Bounds on the lowest ²B₃u and ⁴B₃u levels of He₂H₂³⁺ (square, R = 2.5 bohr)

Three electrons move in the continuum around fixed nuclei: He(1), H(1), He(2) and H(2) go round a square of side R, where R = 2.5. In atomic units Ĥ = h₁ + h₂ + h₃ + 1/r₁₂ + 1/r₁₃ + 1/r₂₃, with h = −∇²/2 − 2/r_He(1) − 1/r_H(1) − 2/r_He(2) − 1/r_H(2). Energies omit the nuclear repulsion, 4·2/2.5 + 1/3.536 + 4/3.536 ≈ 4.614. The point group is D2h, with He(1) at (1.77, 0, 0), H(1) at (0, 1.77, 0), He(2) at (−1.77, 0, 0) and H(2) at (0, −1.77, 0). In each of the sectors ²B₃u (transforming like x) and ⁴B₃u, the levels are E₀ ≤ E₁ ≤ …, with each multiplet counted once. Enclose E₀.

Bounds are rounded outwards (lower ones and ρ down, upper ones up). Percentage gaps come from the printed numbers.

The simplest bound unites the centres. With the hydrogen-like g_A = −∇²/2 − 6/r_A, h = (1/3)g_He(1) + (1/6)g_H(1) + (1/3)g_He(2) + (1/6)g_H(2), so dropping the repulsion and filling each g's shells gives at least −40.5 for doublets (1s² 2s) and −27 for quartets (1s 2s 2p). The states of h below −1.08 are counted by the eigenvalues above 1 of its Birman–Schwinger kernel. Expanding that in 1540 Sturmians, with a bound on the rest, shows that eigenvalue number 18 is at most 0.977, so there are only 17: 5×ag + 3×b₃u + 3×b₂u + 3×b₁u + b₁g + b₂g + b₃g. Gaussian orbitals |i⟩ approximate those, and 2×ag + b₁g + b₂g + 2×b₃u + b₂u more allow for correlation. Bounds on their residuals prove h ≥ Σ eᵢ|i⟩⟨i| − 1.08(1 − P), where P projects on all 24. These are the main ones used below, with their radius about the centre of charge, their mean inverse distance from each kind of centre (which shows where they sit) and their e:

orbital | √⟨r²⟩ | ⟨1/r_He(1)⟩ | ⟨1/r_H(1)⟩ | e
1ag | 1.83 | 1.08 | 0.43 | −3.423
1b₃u | 1.90 | 1.16 | 0.41 | −3.360
2ag | 1.82 | 0.59 | 0.66 | −2.378
1b₂u | 2.02 | 0.43 | 0.75 | −2.308
1b₁u | 2.2 | 0.45 | 0.42 | −1.894
3ag | 2.5 | 0.43 | 0.52 | −1.689
1b₁g | 2.5 | 0.47 | 0.42 | −1.677
1b₂g | 2.6 | 0.47 | 0.35 | −1.572
4ag | 3.0 | 0.39 | 0.39 | −1.455
2b₃u | 3.3 | 0.44 | 0.32 | −1.454
5ag | 3.7 | 0.37 | 0.30 | −1.184

Without repulsion a configuration has its bare energy, the sum of its e. Bazley's projection restores part of the repulsion: by Cauchy–Schwarz, 1/r₁₂ is at least the operator that is (Q r₁₂ Q)⁻¹ on a set Q of orbital pairs and 0 elsewhere. One use of it is to split Ĥ into pairs, as half the sum of hᵢ + hⱼ + 2/rᵢⱼ. Each term is then above −6.186 (³B₃u) as a triplet and −6.188 (¹Ag) as a singlet. That gives (3/4)(−6.186 − 6.188) ≥ −9.281 for doublets, which have on average 3/2 pairs of each kind, and (3/2)(−6.186) ≥ −9.279 for quartets, whose three pairs are all triplets. With the three projected repulsions kept together, a state with an electron outside P is only known to lie above the other two electrons' bound plus that electron's −1.08. That is a ceiling on the bounds, at −6.487 − 1.08 = −7.567 for doublets and −6.481 − 1.08 = −7.561 for quartets. With all pairs in Q, the sectors with the lowest bounds are:

sector | lowest configuration | bare | configurations | E₀ ≥
²B₃u | (1ag)² 1b₃u | −3.423 − 3.423 − 3.360 = −10.206 | 679 | −8.646
²Ag | 1ag (1b₃u)² | −3.423 − 3.360 − 3.360 = −10.143 | 697 | −8.547
²B₂u | (1ag)² 1b₂u | −3.423 − 3.423 − 2.308 = −9.154 | 614 | −7.986
²B₁g | 1ag 1b₃u 1b₂u | −3.423 − 3.360 − 2.308 = −9.091 | 596 | −7.962
²B₁u | (1ag)² 1b₁u | −3.423 − 3.423 − 1.894 = −8.740 | 553 | −7.583
⁴B₃u | 1ag 1b₃u 2ag | −3.423 − 3.360 − 2.378 = −9.161 | 282 | −8.009
⁴B₁g | 1ag 1b₃u 1b₂u | −3.423 − 3.360 − 2.308 = −9.091 | 275 | −7.989
⁴B₂g | 1ag 1b₃u 1b₁u | −3.423 − 3.360 − 1.894 = −8.677 | 245 | −7.586
⁴B₂u | 1ag 1b₃u 1b₁g | −3.423 − 3.360 − 1.677 = −8.460 | 261 | ceiling
⁴B₁u | 1ag 1b₃u 1b₂g | −3.423 − 3.360 − 1.572 = −8.355 | 242 | ceiling

The next bare energies in ²B₃u are 1ag 1b₃u 2ag at −9.161, 1ag 1b₃u 3ag at −8.472 and (1ag)² 2b₃u at −8.300. The next bare energies in ⁴B₃u are 1ag 1b₃u 3ag at −8.472, 1ag 1b₃u 4ag at −8.238 and 1ag 1b₃u 5ag at −7.967. With Q limited to pairs of the lowest orbitals (37 s in all), the ceiling and the first two levels' bounds are:

orbitals | ²B₃u ceiling | E₀ ≥ | E₁ ≥ | ⁴B₃u ceiling | E₀ ≥ | E₁ ≥
2 | −7.578 | −8.872 | −8.742 | −7.573 | −8.872 | −8.183
3 | −7.576 | −8.723 | −8.179 | −7.569 | −8.179 | −8.068
4 | −7.575 | −8.722 | −8.179 | −7.569 | −8.179 | −8.068
6 | −7.571 | −8.714 | −7.977 | −7.566 | −8.065 | −7.942
9 | −7.571 | −8.707 | −7.974 | −7.565 | −8.062 | −7.670
13 | −7.570 | −8.692 | −7.923 | −7.564 | −8.030 | −7.669
17 | −7.570 | −8.687 | −7.918 | −7.564 | −8.027 | ceiling
20 | −7.569 | −8.680 | −7.914 | −7.563 | −8.023 | ceiling
24 | −7.567 | −8.646 | −7.881 | −7.561 | −8.009 | ceiling

For a normalized ψ of K symmetrized correlated Gaussians, λ = ⟨Ĥ⟩ is an upper bound and r = (Ĥ − λ)ψ is the residual. If λ < ρ ≤ E₁, then (Ĥ − E₀)(Ĥ − ρ) ≥ 0, which gives Temple's E₀ ≥ λ − ‖r‖²/(ρ − λ). Even with half its kinetic energy, h is certified to stay above −6.7. So with T the electrons' kinetic energy and any s > 0, Ĥ + c ≥ (T + s)/2 for c = 20.1 + s/2. Dividing the product by Ĥ + c discounts the residual's short wavelengths, and gives the weighted bound E₀ ≥ λ − μ(ρ + c)/(ρ − λ) for a certified μ ≥ 2⟨r|(T + s)⁻¹|r⟩. Both norms are rounded up far enough to cover the rounding of λ.

²B₃u has ρ = −7.881, s = 5 and c = 22.6:

K | λ | ‖r‖² | μ | Temple's bound | weighted bound | seconds
2 | −8.208 | 10.3 | 0.427 | −39.8 | −27.429 | 0.2
4 | −8.436 | 8.84 | 0.181 | −24.4 | −13.237 | 0.4
8 | −8.518 | 6.98 | 0.0786 | −19.5 | −10.335 | 1
16 | −8.552 | 4.52 | 0.0278 | −15.29 | −9.162 | 2.6
32 | −8.563 | 2.33 | 0.00829 | −11.98 | −8.742 | 10
64 | −8.5668 | 1.23 | 0.00198 | −10.37 | −8.6093 | 40
128 | −8.56769 | 0.709 | 0.000431 | −9.61 | −8.57693 | 160

In the last row ρ − λ = 0.68669, so the weighted bound subtracts 0.000431·14.719/0.68669 ≤ 0.00924.

⁴B₃u has ρ = −7.561, s = 5 and c = 22.6:

K | λ | ‖r‖² | μ | Temple's bound | weighted bound | seconds
2 | −7.839 | 9.43 | 0.211 | −41.8 | −19.254 | 0.2
4 | −7.930 | 6.27 | 0.0787 | −25.0 | −11.138 | 0.3
8 | −7.966 | 4.61 | 0.0332 | −19.4 | −9.199 | 0.8
16 | −7.981 | 3.25 | 0.0136 | −15.72 | −8.468 | 2.3
32 | −7.987 | 1.69 | 0.00381 | −11.96 | −8.122 | 7.3
64 | −7.9888 | 1.06 | 0.000939 | −10.47 | −8.0219 | 35
128 | −7.98921 | 0.450 | 0.000184 | −9.05 | −7.99568 | 150

In the last row ρ − λ = 0.42821, so the weighted bound subtracts 0.000184·15.039/0.42821 ≤ 0.00647.

Here are the lower bounds together. In brackets is each one's gap to the best upper bound, relative to the ionization energy (the ion's ground energy, from a separate trial function, less this level's upper bound: −6.484 + 8.567 = 2.083 for ²B₃u) and the mean electron repulsion (1.127 for ⁴B₃u).

method | ²B₃u | ⁴B₃u
united centres | −40.5 (1533%) | −27 (1687%)
bare | −10.206 (79%) | −9.161 (104%)
pairs | −9.281 (34%) | −9.279 (114%)
Bazley, 24 orbitals | −8.646 (3.8%) | −8.009 (1.8%)
Temple | −9.61 (50%) | −9.05 (94%)
weighted | −8.57693 (0.44%) | −7.99568 (0.57%)
E₀ ∈ | [−8.57693, −8.56769] | [−7.99568, −7.98921]

⁴B₃u − ²B₃u is in [0.57201, 0.58772], and the first row whose bound on ⁴B₃u proves that order is "Bazley, 24 orbitals". Adding at least 4.614 for the centres puts ²B₃u above −3.963, at least 0.884 above separated ground-state He + He⁺ + H⁺ + H⁺ (at most −(2 − 5/16)² − 2 ≤ −4.847, by a screened 1s² trial function). Adding at least 4.614 for the centres puts ⁴B₃u above −3.382, at least 1.118 above separated ground-state He⁺ + He⁺ + H + H⁺ (−2 − 2 − 1/2 = −4.5). The lowest doublet is ²B₃u, as the same methods give ²Ag ≥ −8.547, ²B₂u ≥ −7.986, ²B₁g ≥ −7.962 and at least −7.583 in every other sector. The lowest quartet is ⁴B₃u, as the same methods give ⁴B₁g ≥ −7.989, ⁴B₂g ≥ −7.586 and at least −7.561 in every other sector. The last trial functions have these means, which are not bounds (Σ runs over the electrons or their pairs, and equivalent centres are averaged):

state | kinetic energy | r₁₂ | Σ1/rᵢⱼ | Σ1/r_He(1) | Σ1/r_H(1)
²B₃u | 4.649 | 2.80 | 1.479 | 3.022 | 1.303
⁴B₃u | 5.000 | 2.98 | 1.127 | 2.774 | 1.511